Bose–Hubbard model on the trellis lattice at fixed chemical potential: moment bootstrap

Each site of the infinite trellis lattice (the 3.3.3.4.4 tiling, of ladders joined by zigzag bonds) holds any number of bosons, n = b†b. A site has 2 leg bonds, 1 rung bond and 2 zigzag bonds.
H = −Σ_leg (b_i†b_j + h.c.) − Σ_rung (b_i†b_j + h.c.) − 2 Σ_zigzag (b_i†b_j + h.c.) + 15 Σ n_i(n_i − 1) − 29 Σ n_i.
Bound e, the lowest energy per site over all particle numbers.

Bounds and proved ranges are rounded outwards (lower ends down, upper ends up). Gaps come from the rounded bounds.

For a first lower bound, dropping (b_i − b_j)†(b_i − b_j) ≥ 0 from every bond leaves 15n(n − 1) − 36n on each site. For n = 0, 1, 2, … this convex function starts 0, −36, −42, −18, 36, so e ≥ −42.

Trial states give the upper bounds −33.77 from a mean-field product with ⟨n⟩ = 1.58 and |⟨b⟩| = 1.01; −33.99 from a product of clusters of 4 sites.

The bootstrap works with the moments of a large periodic lattice's ground state, which stays a ground state when averaged over the space group, complex conjugation and the global phase. Let 1 be a neighbour of site 0 across a leg bond, 2 be a neighbour across a rung bond and 3 be a neighbour across a zigzag bond, and average over the choices. Then
e = −29⟨n⟩ + 15⟨b†²b²⟩ − 2⟨b₀†b₁⟩ − ⟨b₀†b₂⟩ − 4⟨b₀†b₃⟩.
Minimizing this under constraints that the ground state obeys gives a lower bound. For any operators O, the matrix ⟨O†O′⟩ is positive (positivity), and ⟨[H, O]⟩ = 0 (stationarity). As no O can lower the energy, the matrix G(O, O′) = ½⟨O†[H, O′] + O′†[H, O]⟩ is positive too (stability). For example,
G(b, b) = 29⟨n⟩ − 30⟨b†²b²⟩ + 2⟨b₀†b₁⟩ + ⟨b₀†b₂⟩ + 4⟨b₀†b₃⟩
G(b†, b†) = −29 + 31⟨n⟩ + 30⟨b†²b²⟩ − 2⟨b₀†b₁⟩ − ⟨b₀†b₂⟩ − 4⟨b₀†b₃⟩
G(n, n) = 2⟨b₀†b₁⟩ + ⟨b₀†b₂⟩ + 4⟨b₀†b₃⟩
G(b², b²) = 28⟨b†²b²⟩ − 60⟨b†³b³⟩ + 4⟨b₀†²b₀b₁⟩ + 2⟨b₀†²b₀b₂⟩ + 8⟨b₀†²b₀b₃⟩
G(b†b², b†b²) = −⟨b†²b²⟩ − 61⟨b†³b³⟩ − 30⟨b†⁴b⁴⟩ + 4⟨b₀†²b₀b₁⟩ + 2⟨b₀†²b₀b₂⟩ + 8⟨b₀†²b₀b₃⟩ + 2⟨b₀†³b₀²b₁⟩ + ⟨b₀†³b₀²b₂⟩ + 4⟨b₀†³b₀²b₃⟩
G(b†², b†²) = −56 + 248⟨n⟩ + 332⟨b†²b²⟩ + 60⟨b†³b³⟩ − 8⟨b₀†b₁⟩ − 4⟨b₀†b₂⟩ − 16⟨b₀†b₃⟩ − 4⟨b₀†²b₀b₁⟩ − 2⟨b₀†²b₀b₂⟩ − 8⟨b₀†²b₀b₃⟩
G(b, b†b²) = −⟨b†²b²⟩ − 30⟨b†³b³⟩ + 2⟨b₀†²b₀b₁⟩ + ⟨b₀†²b₀b₂⟩ + 4⟨b₀†²b₀b₃⟩

The first rung is positivity for the operators 1, b₀², b₀³, and b, b† and n on site 0 and its 5 neighbours. Later rungs add stationarity and stability, which grow with the moments in use, and these groups of operators with their adjoints (not counting any that the first rung has):
hops (10 operators): b_i†b_j, n_j on bonds at site 0
far (20 operators): b within two steps
cubics (52 operators): b_i, n_i b_i, n_i b_j, b_i†b_j² on the hops' bonds
pairs (21 operators): b_i², b_i b_j there
quartics (31 operators): b_i†²b_i², b_i†²b_i b_j, n_i n_j there
integers: ⟨O†(n₀ − m)(n₀ − m − 1)O′⟩ is positive, for m = 0…3 and O of degree 2 or less
Each dual certificate is checked in interval arithmetic. Its residual is controlled by a priori bounds ⟨b†ᵏbᵏ⟩ ≤ 2.2, 2.7, 2.1, 0.91, … for k = 1, 2, …, which follow from G(bᵏ, bᵏ) ≥ 0.

Each row keeps the earlier constraints. Where there was a choice, the first column shows the gap that each candidate would leave, and the best was taken. Gaps to −33.99 are relative to the size of the best trial state's hopping energy, which is 7.27.
gap if added | added | moments | largest matrix | e ≥ | gap | seconds (other candidates excluded)
– | first rung | 17 | 7 | −43.36 | 129% | 0.02
– | stationarity and stability | 32 | 7 | −43.36 | 129% | 0.04
hops 29%, far 129%, cubics 44%, pairs 129%, quartics 69%, integers 110% | hops | 204 | 17 | −36.11 | 29% | 0.09
far 29%, cubics 25%, pairs 26%, quartics 16%, integers 29% | quartics | 500 | 48 | −35.14 | 16% | 0.4
far 16%, cubics 15%, pairs 16%, integers 13% | integers | 500 | 48 | −34.95 | 13% | 0.4
far 13%, cubics 12%, pairs 13% | cubics | 1339 | 48 | −34.89 | 12% | 4
far 11%, pairs 12% | far | 1755 | 48 | −34.76 | 11% | 8
– | pairs | 1755 | 48 | −34.75 | 10% | 9
The last rung has 185 stationarity equations. Its gap is 28% without stability, 17%* without quartics, 15% without hops, 13% without cubics, 13% without integers, 12% without far, 11% without stationarity and 11% without pairs. An asterisk means that the solver stalled short of the optimum, and the entry is the best that was certified with those constraints or some of them.

Some optimal moments of the first and last rungs follow. They are uncertified, and quantities at an optimum use their unrounded values. Extremizing a moment on the last rung, with the energy held below the best trial state's, proves a range for it. A dash marks a first-rung moment that isn't in e, or a range that wasn't calculated.
moment | first rung | last rung | proved range
⟨n⟩ | 1.70 | 1.61 | 1.40 to 1.78
⟨b†²b²⟩ | 1.19 | 1.32 | 0.86 to 1.68
⟨b₀†b₁⟩ | 1.70 | 1.08 | 0.67 to 1.22
⟨b₀†b₂⟩ | 1.700 | 1.063 | –
⟨b₀†b₃⟩ | 1.700 | 1.128 | –
⟨n₀n₁⟩ | – | 2.550 | –
⟨b†³b³⟩ | – | 0.241 | –
At the last optimum, G(b, b†b²)² ≤ G(b, b) G(b†b², b†b²) reads 0.653² ≤ 15.0 × 3.91. The density is strictly between 1 and 2, which excludes a Mott insulator of integer filling. In all, −34.75 ≤ e ≤ −33.99. Fitted to the last rung's moments, the operator A ≈ b₀ + 2.03n₀b₀ − 0.62 Σ_leg b_j − 0.64 Σ_rung b_j − 1.13 Σ_zigzag b_j + 0.23n₀ Σ_leg b_j + 0.2n₀ Σ_rung b_j + 0.4n₀ Σ_zigzag b_j − 0.24 Σ_leg n_j b_j − 0.19 Σ_rung n_j b_j − 0.29 Σ_zigzag n_j b_j has ⟨A†A⟩ = 0.016 before rounding, against 1.6 for its first term alone, so its square is a nearly tight constraint.

With stationarity, stability, hops, quartics and integers added, at other chemical potentials:
coefficient of Σ n | e ≥ | trial state's e | ⟨n⟩
−14 | −15.45 | −14.72 | 0.89 to 1.24
−43/2 | −24.03 | −23.28 | 1.05 to 1.53
−73/2 | −48.20 | −46.94 | 1.60 to 2.09
−44 | −63.09 | −61.77 | 1.83 to 2.33